Density-matrix conditions for a seven-site cluster with 11 bonds in the Hubbard model

The seven sites have one orbital each, and the 11 bonds are 1–2–…–7, 1–3, 1–6, 2–6, 3–5 and 4–7. The Hamiltonian is H = −t Σ hᵢⱼ + U Σ nᵢ↑nᵢ↓, where hᵢⱼ = Σσ (c†ᵢσ cⱼσ + h.c.) hops along a bond. Here t = 1 and U = 4, so energies are in units of t.

We bound E₀, the lowest energy of this finite lattice model with nine electrons and any spin, by minimizing ⟨H⟩ under conditions that every two-electron density matrix obeys. The dual solutions are verified in interval arithmetic.

Bounds are rounded outwards (lower ones down, upper ones up). Gaps, gains and their percentages come from the printed numbers.

The one-electron levels are −3.251, −1.267, −0.685, 0.181, 1, 1.665 and 2.356, so nine free electrons leave an open shell, with one in the orbital at 1. The best determinant found gives E₀ ≤ 1.874 and a Lanczos vector of spin 1/2 over 735 determinants gives E₀ ≤ 1.104, a correlation energy of 0.770.

Averaged over spin rotations and the symmetry (1↔2), the one- and two-electron density matrices have 437 distinct entries, which fix ⟨H⟩ and are tied by ⟨Σnᵢ⟩ = 9 and ⟨c†c(Σnᵢ − 9)⟩ = 0. Condition D asks for ⟨A†A⟩ ≥ 0 for every combination A of products cc, which gives blocks of 28 singlet and 21 triplet pairs. Alone, it lets all 36 electron pairs take the ground state of two electrons with the one-body terms divided by 8. That energy is at least −0.7021 for a singlet and −0.5648 for a triplet, so E₀ ≥ 36×(−0.7021) = −25.2756. This puts 7.89 electrons in one orbital.

Q does the same for c†c†, and G for c†c less a constant, with 49 charge and 49 spin operators. T1 and T2 ask for ⟨A†A + AA†⟩ ≥ 0 with A made of ccc or of c†cc, in which three-electron terms cancel; T2 has 343 spin-½ and 147 spin-3/2 operators. Symmetry splits the blocks further.

conditions | largest block | seconds | E₀ ≥ | gap/correlation energy
DQ | 22 | 0.2 | 0.279 | 107%
DG | 37 | 0.3 | 0.180 | 120%
DQG | 37 | 0.3 | 0.920 | 24%
DQG + T1 | 76 | 0.7 | 0.989 | 15%
DQG + T2 terms within a bond | 57 | 0.4 | 0.922 | 24%
DQG + T2 terms on any two sites | 99 | 0.6 | 0.948 | 20%
DQG + T1 + T2 | 234 | 5.0 | 1.069 | 4.5%
DQG at Sᶻ = ½, without the spin average | 73 | 1.7 | 0.979 | 16%

The optima found violate the missing conditions by these lowest eigenvalues, for A with a unit vector of coefficients over distinct products of spin orbitals.

optimum | Q (singlet, triplet) | G (charge, spin) | T1 (spin ½, 3/2) | T2 (spin ½, 3/2)
D | −3.2, −3.2 | −5.9, −28 | −3.4, −3.4 | −28, −28
DQ | imposed | −0.14, −0.19 | −0.086, −0.044 | −0.25, −0.22
DG | −0.20, −0.039 | imposed | −0.15, −0.028 | −0.21, −0.11
DQG | imposed | imposed | −0.027, −0.0058 | −0.039, −0.025
DQG + T1 | imposed | imposed | imposed | −0.020, −0.021

A most violated T2 operator at the DQG optimum has 2%, 60% and 38% of its weight on one, two and three sites. Of the 0.149 that T1 and T2 gain together, T1 alone brings 46% and T2 within bonds 1%. Taking one block out of DQG lowers its unrounded bound by 0.551 for Q's singlets, 0.194 for G's spin block, 0.033 for Q's triplets, 0.029 for G's charge block and 0.027 for D's singlets, and by under 0.001 for D's triplets. Some of the uncertified optimal moments compare with the symmetry-averaged trial state's as follows.

moment | DQ | DQG | all five | trial state
⟨n₁⟩ | 1.270 | 1.241 | 1.249 | 1.251
⟨n₃⟩ | 1.198 | 1.213 | 1.207 | 1.203
⟨n₄⟩ | 1.206 | 1.224 | 1.212 | 1.207
⟨n₅⟩ | 1.426 | 1.408 | 1.415 | 1.422
⟨n₆⟩ | 1.323 | 1.335 | 1.341 | 1.343
⟨n₁↑n₁↓⟩ | 0.277 | 0.258 | 0.271 | 0.275
⟨n₃↑n₃↓⟩ | 0.244 | 0.279 | 0.287 | 0.288
⟨n₄↑n₄↓⟩ | 0.243 | 0.281 | 0.281 | 0.279
⟨n₅↑n₅↓⟩ | 0.433 | 0.427 | 0.439 | 0.449
⟨n₆↑n₆↓⟩ | 0.343 | 0.378 | 0.391 | 0.396
⟨h₁₂⟩ | 0.363 | 0.511 | 0.499 | 0.502
⟨h₁₃⟩ | 0.799 | 0.731 | 0.736 | 0.740
⟨h₁₆⟩ | 0.591 | 0.574 | 0.575 | 0.573
⟨h₃₄⟩ | 0.990 | 0.892 | 0.947 | 0.965
⟨h₃₅⟩ | 0.540 | 0.575 | 0.582 | 0.582
⟨S₁·S₂⟩ | 0.131 | 0.088 | 0.107 | 0.106
⟨S₁·S₃⟩ | −0.175 | −0.108 | −0.116 | −0.114
⟨S₁·S₆⟩ | −0.058 | −0.036 | −0.029 | −0.026
⟨S₃·S₄⟩ | −0.224 | −0.132 | −0.144 | −0.150
natural occupation 4 | 1.911 | 1.834 | 1.848 | 1.867
natural occupation 5 | 1.089 | 0.986 | 1.000 | 1.000
natural occupation 6 | 0.092 | 0.246 | 0.186 | 0.160

As the electron number N varies, the first three rungs give these lower bounds.

N | best determinant | trial spin | E₀ ≤ | DQ | DG | DQG | last gap/correlation energy
5 | −6.718 | 1/2 | −7.498 | −8.445 | −7.741 | −7.707 | 27%
6 | −5.737 | 0 | −6.756 | −8.141 | −7.144 | −7.083 | 32%
7 | −3.920 | 1/2 | −4.829 | −6.485 | −5.498 | −5.371 | 60%
8 | −1.298 | 1 | −2.094 | −3.549 | −3.054 | −2.645 | 69%
9 | 1.874 | 1/2 | 1.104 | 0.279 | 0.180 | 0.920 | 24%
10 | 5.923 | 1 | 5.525 | 5.088 | 4.255 | 5.424 | 25%
11 | 10.692 | 1/2 | 10.337 | 10.159 | 9.101 | 10.311 | 7.3%